Is there a gap in a qubit chain with the moves 0001 ↔ 0010 ↔ 1000, 0101 ↔ 1010 and 0111 ↔ 1011?

Each site of an infinite chain has the states |0⟩, |1⟩, and H = Σhᵢ, where hᵢ acts on 4 consecutive sites as P₁ + P₂ + P₃ + P₄, with orthogonal projectors on
P₁: |0001⟩ − 3|0010⟩ + |1000⟩
P₂: 2|0101⟩ − |1010⟩
P₃: 3|0111⟩ − |1011⟩
P₄: |0100⟩
Bound Δ, the infimum of the positive spectrum over all finite defects and domain walls between zero-energy states.

All bounds are rounded outwards (lower ones down, upper ones up). The percentage width comes from the printed bounds, as does the percentage after “at least”, which is rounded down.

The moves conserve the count N(1). Up to period 3, the repeating patterns on which no term acts are 0 and 1.

Upper bounds. H maps a finite defect in such patterns only to other shapes and positions of it, and any positive level among these is at least Δ (z is the Bloch phase per step, tried at ±1). A search of hundreds of defects for low levels gave these examples:
- …000 1 000… only hops, in steps of 1. On it 11H = 22 − 3z − 3z⁻¹ − 3z² − 3z⁻² + z³ + z⁻³. At z = 1 this is 12/11.
- …111 0 111… only hops, in steps of 1. On it 10H = 10 − 3z − 3z⁻¹. At z = 1 this is 2/5.
- …111 000… reaches more than 1000 shapes. Keeping 3, 10, 40, 200, 1000 of them, always adding the narrowest neighbour (widths up to 4, 5, 7, 9, 11), and minimizing ⟨H²⟩/⟨H⟩, which ignores zero modes, gives Δ ≤ 0.0793, 0.0551, 0.0492, 0.0489, 0.0489.

On 5 sites, h₁+h₂ splits the strings on which it acts into connected classes. Those with the lowest nonzero levels are:
00001 00010 00100 01000 10000: [[1,−3,0,1,0], [−3,10,−3,−3,1], [0,−3,20,0,−3], [1,−3,0,12,0], [0,1,−3,0,1]]/11, characteristic polynomial x(121x⁴ − 484x³ + 607x² − 246x + 11), eigenvalues 0, 0.0508, 0.713, 1.29, 1.95
00011 00101 01010 10001 10010 10100 11000: [[5,−15,0,5,0,0,0], [−15,89,−22,−15,0,0,0], [0,−22,55,0,0,−22,0], [5,−15,0,10,−15,0,5], [0,0,0,−15,45,0,−15], [0,0,−22,0,0,66,0], [0,0,0,5,−15,0,5]]/55, characteristic polynomial x²(x − 1)(3025x⁴ − 12100x³ + 15056x² − 5912x + 336), eigenvalues 0 (×2), 0.0680, 0.607, 1, 1.39, …

On 7 sites, h₁+h₂+h₃+h₄ has these lowest classes:
0000001 0000010 0000100 0001000 0010000 0100000 1000000: [[1,−3,0,1,0,0,0], [−3,10,−3,−3,1,0,0], [0,−3,21,−3,−3,1,0], [1,−3,−3,22,−3,−3,1], [0,1,−3,−3,21,0,−3], [0,0,1,−3,0,12,0], [0,0,0,1,−3,0,1]]/11, eigenvalues 0.00465, 0.0488, 0.799, 1.03, …
the 21 strings connected to 0000011: eigenvalues 0.0300, 0.0468, 0.0502, 0.0568, …
the 32 strings connected to 0000111: eigenvalues 0.0315, 0.0357, 0.0424, 0.0522, …
the 27 strings connected to 0001111: eigenvalues 0, 0.0143, 0.0378, 0.0554, 0.0722, …
the 11 strings connected to 0011111: eigenvalues 0.000582, 0.0401, 0.543, 0.687, …
0111110 1011110 1101110 1110110: [[9,−3,0,0], [−3,10,−3,0], [0,−3,10,−3], [0,0,−3,1]]/10, characteristic polynomial x(x − 1)(50x² − 100x + 41), eigenvalues 0, (10 − 3√2)/10, 1, (10 + 3√2)/10
0111111 1011111 1101111 1110111 1111011: [[9,−3,0,0,0], [−3,10,−3,0,0], [0,−3,10,−3,0], [0,0,−3,10,−3], [0,0,0,−3,1]]/10, characteristic polynomial x(100x² − 170x + 61)(100x² − 230x + 121), eigenvalues 0, (17 − 3√5)/20, (23 − 3√5)/20, (17 + 3√5)/20, (23 + 3√5)/20

Lower bounds. Let εₘ be the least nonzero level of m consecutive terms with open ends. Terms more than 3 apart commute, so their products are ≥ 0, and ‖h‖ ≤ 1. Squaring the block and adding its translates, as Knabe did, then gives Δ ≥ (mεₘ − 3²)/(m − 3), which no length below makes positive. More flexibly, a semidefinite program makes Σᵢⱼhᵢhⱼ/(m − |i − j|) − γΣhᵢ/m + Y⊗1 − 1⊗Y ≥ 0 on the block, where Y acts on the excited states of m − 1 terms, within each class of strings that they connect. Over all translates Y cancels and only distant products are missing, so H² ≥ γH and Δ ≥ γ.
m | largest matrix | εₘ ≥ | in the class of | unknowns in Y | γ | seconds
4 | 32 | 0.000582 | 0011111 | 250 | fails (≈ −0.45) | 0.08
5 | 65 | 0.000648 | 00111111 | 1228 | fails (≈ −0.15) | 0.6
6 | 123 | 0.000652 | 001111111 | 5296 | 0.0305 | 20
7 | 246 | 0.000653 | 0011111111 | – | not run | 0.08

What mattered at m = 6. Each version of that inequality is limited by a worst block state (uncertified), whose products at distance 0, 1, … add up to about the best γ, in units of its energy. With Y = 0 it has ≈0, <1, 16, 23, <1, 61% of its energy on successive terms, whereas Y forces equal shares.
version | % of its energy in the leading parts of h | products by distance | γ
Y = 0 | P₁: 77, P₄: 23, the rest: <1 | 1.000, 0.405, −1.074, −1.107, 0.0002, ≈0 | none
no products beyond distance 3 | P₁: 72, P₄: 22, P₂: 6 | 1.000, −0.340, −0.473, −0.396 | none
full | P₂: 49, P₃: 46, P₁: 4, P₄: 1 | 1.0000, −0.0694, −0.6765, −0.2309, 0.0045, 0.0028 | 0.0305

So 0.0305 ≤ Δ ≤ 0.0489, a width of 38% of the upper bound. The level ε₇ ≤ 0.000654, with ≈0, <1, 5, 49, 10, 32, 4% of its energy on successive terms, lies at least 97% below Δ: the ends put it inside the bulk gap.